Weighted cluster bounds for the Hubbard model with exchange on the square lattice at n = 3/5

Spin-½ electrons move on an infinite two-dimensional lattice. The bond vectors, in the lattice basis, are (1,0), (0,1). Each site has four bonds.

  H = Σ_bonds [−t T_ij + J S_i·S_j] + Σ_sites U d_i,

with T_ij = Σ_σ (c†_iσ c_jσ + h.c.), n_i = n_i↑ + n_i↓, d_i = n_i↑ n_i↓ and S_i the spin at i. Here t = 1, J = 0.4 and U = 2. There are n = 3/5 electrons per site, and e is the ground-state energy per site. How well do clusters of 2 to 8 sites bound e from below?

Bounds are rounded outwards (lower ones down, upper ones up), and levels are rounded down unless marked “about”. Unless stated otherwise, gaps and percentages come from the printed numbers.

Single bonds. Sharing each site's terms equally among its bonds writes H as a sum of two-site operators h.
  2 per cell: h = −T_12 + 0.4 S_1·S_2 + 0.5(d_1 + d_2). Its covalent and even ionic singlets form [[−0.3, −2], [−2, 0.5]]. With N = 0 to 4 electrons the lowest levels are 0, −1, 0.1 − 0.4√26 ≥ −1.9397, −0.5 and 1.
A bond holds N = 6/5 on average, and the cheapest mixture has N = 1 and 2, with weights 4/5 and 1/5, so e ≥ 2 × [4/5 × (−1) + 1/5 × (−1.9397)] ≥ −2.3759.

Upper bounds come from trial states. Uncorrelated sites, filled at random so as to minimize just the on-site terms, have energy 0. A Hartree–Fock state with no appreciable local spins and about equal densities on all sites gives e ≤ −1.2960. Separate strips holding 7/8 of the bonds, in matrix-product states of bond dimension 50, give e ≤ −1.1677. A gap is the distance from a lower bound to −1.2960, relative to the energy 1.2960 gained over the uncorrelated sites.

Anderson's clusters. Averaging a ground state over the lattice's symmetries keeps its energy and gives equivalent terms equal means. So if a cluster operator h has the same total coefficient, for each type of term, as one cell of H − μ Σ n_i, then e − 0.6μ = ⟨h⟩, which is at least the lowest level λ of h over all sectors of particle number and Sᶻ. Each bound has its own best μ, and a cluster's means refer to a mixture of the lowest states of h with the right density. The table gives the lower bound on e when each total is shared equally, and when the shares are optimized. Sites are named by position, so 10 is the site at (1,0).
row | sites | shape | bonds | largest sector | equal weights | optimized | gap | seconds
(a) | 00 01 10 | path | 2 | 9 | −2.4979 | −2.3599 | 82% | <0.1
(b) | 00 01 10 11 | 4-ring | 4 | 36 | −1.9660 | −1.9660 | 52% | <0.1
(c) | 00 01 02 11 | star | 3 | 36 | −2.2426 | −2.0564 | 59% | <0.1
(d) | 00 01 02 10 11 | 4-ring, one dangling site | 5 | 100 | −1.9121 | −1.8222 | 41% | 0.2
(e) | 01 10 11 12 21 | star | 4 | 100 | −1.9304 | −1.7604 | 36% | 0.2
(f) | 00 01 02 10 11 12 | two 4-rings | 7 | 400 | −1.7619 | −1.6706 | 29% | 0.4
(g) | 01 02 10 11 12 21 | 4-ring, two dangling sites | 6 | 400 | −1.9054 | −1.7320 | 34% | 0.5
(h) | 00 01 02 10 11 12 21 | two 4-rings, one dangling site | 8 | 1225 | −1.7127 | −1.6092 | 24% | 1
(i) | 00 01 02 10 11 12 20 21 | three 4-rings | 10 | 4900 | −1.7040 | −1.5981 | 23% | 9
(j) | 01 02 10 11 12 13 21 22 | two 4-rings, two dangling sites | 9 | 4900 | −1.7035 | −1.5794 | 22% | 3
Optimized, (f) with 6 sites beats every equal-weight row. At equal size, optimized (e) beats (d) and (j) beats (i) despite having fewer bonds.

Number the sites as listed, from 1. Row (a) has bonds 12 13. Its optimized weights, at μ = −3.85, round to
  h = −2(T_12 + T_13)/2 + 0.8(S_1·S_2 + S_1·S_3)/2 + 1.05 d_1 + 0.95(d_2 + d_3)/2 + 1.91 n_1 + 1.94(n_2 + n_3)/2.
With 0, 1, 2, … electrons the lowest levels are about 0.00, −0.050, −0.050, 1.06, 2.45, 5.89, 9.70. The proved minimum gives e ≥ −0.0503 − 3.85 × 0.6 = −2.3603. A separate certificate, not shown, has less rounded coefficients, and its own minimum over all particle numbers gives −2.3599.

Row (e) has bonds 13 23 34 35. Its optimized weights, at μ = −0.53, round to
  h = −2(T_13 + T_23 + T_34 + T_35)/4 + 0.8(S_1·S_3 + S_2·S_3 + S_3·S_4 + S_3·S_5)/4 + 0.6(d_1 + d_2 + d_4 + d_5)/4 + 1.4 d_3 − 0.08(n_1 + n_2 + n_4 + n_5)/4 + 0.61 n_3.
The levels are about 0.00, −0.75, −1.443, −1.442, −1.442, −1.441, −1.31, −1.19, −1.07, 0.62, 3.06. The proved minimum gives e ≥ −1.4432 − 0.53 × 0.6 = −1.7612. A separate certificate with less rounded coefficients gives −1.7604.

Row (f) has bonds 12 14 23 25 36 45 56. Its optimized weights, at μ = −0.88, round to
  h = −1.28(T_12 + T_23 + T_45 + T_56)/4 − 0.37(T_14 + T_36)/2 − 0.35 T_25 + 0.72(S_1·S_2 + S_2·S_3 + S_4·S_5 + S_5·S_6)/4 − 0.07(S_1·S_4 + S_3·S_6)/2 + 0.15 S_2·S_5 + 0.54(d_1 + d_3 + d_4 + d_6)/4 + 1.46(d_2 + d_5)/2 + 0.55(n_1 + n_3 + n_4 + n_6)/4 + 0.33(n_2 + n_5)/2.
The levels are about 0.00, −0.57, −1.109, −1.142, −1.143, −1.144, −1.112, −0.72, −0.28, 0.33, 0.97, 2.31, 3.76. The proved minimum gives e ≥ −1.1440 − 0.88 × 0.6 = −1.6720. A separate certificate with less rounded coefficients gives −1.6706.

Row (j) has bonds 12 14 25 34 45 47 56 58 78. In its certificate, at μ = −1.12, h is the sum over rows of the coefficient times the average of the operators.
operators | equal share | mean at equal shares (uncertified) | optimized coefficient, rounded
T_ij, total −2:
  T_12, T_78 | 2/9 | 0.75 | −0.24
  T_14, T_25, T_47, T_58 | 4/9 | 0.96 | −0.94
  T_34, T_56 | 2/9 | 1.11 | −0.36
  T_45 | 1/9 | 0.32 | −0.46
d_i, total 2:
  d_1, d_2, d_7, d_8 | 1/2 | 0.04 | 0.44
  d_3, d_6 | 1/4 | 0.03 | 0.17
  d_4, d_5 | 1/4 | 0.14 | 1.39
S_i·S_j, total 0.8:
  S_1·S_2, S_7·S_8 | 2/9 | −0.04 | 0.1
  S_1·S_4, S_2·S_5, S_4·S_7, S_5·S_8 | 4/9 | −0.12 | 0.41
  S_3·S_4, S_5·S_6 | 2/9 | −0.13 | 0.13
  S_4·S_5 | 1/9 | −0.02 | 0.16
n_i, total 1.12:
  n_1, n_2, n_7, n_8 | 1/2 | 0.55 | 0.4
  n_3, n_6 | 1/4 | 0.47 | 0.11
  n_4, n_5 | 1/4 | 0.83 | 0.61
The levels are about 0.00, −0.47, −0.880, −0.895, −0.907, −0.908, −0.901, −0.83, −0.74, −0.55, −0.35, −0.05, 0.27, 0.75, 1.26, 2.67, 4.24. The proved minimum gives e ≥ −0.9080 − 1.12 × 0.6 = −1.5800. A separate certificate with less rounded coefficients gives −1.5794. Equal weights let ⟨T_34⟩ exceed ⟨T_45⟩ by 0.79, and the optimum brings both to about 0.82.

Reweighting (j) gains 0.1241, or 30% of its gap at equal weights. By the unrounded bounds of separate runs, reweighting only n_i gives 36% of that gain, only T_ij gives 31%, only d_i gives 31% and only S_i·S_j gives 14%. Reweighting all but n_i gives 80%, all but T_ij gives 59%, all but d_i gives 85% and all but S_i·S_j gives 99%.

The gap 0.2834 of (j) splits among the terms of H by the difference of their uncertified means:
term | coefficient per site | mean in the bound | in the best trial state | part of the gap
T_ij | −2 | 0.8157 | 0.7187 | 0.194
d_i | 2 | 0.0584 | 0.0900 | 0.063
S_i·S_j | 0.8 | −0.0810 | −0.0484 | 0.026

Result: −1.5794 ≤ e ≤ −1.2960, a gap of 22%. The lower bound comes from the separate certificate for row (j).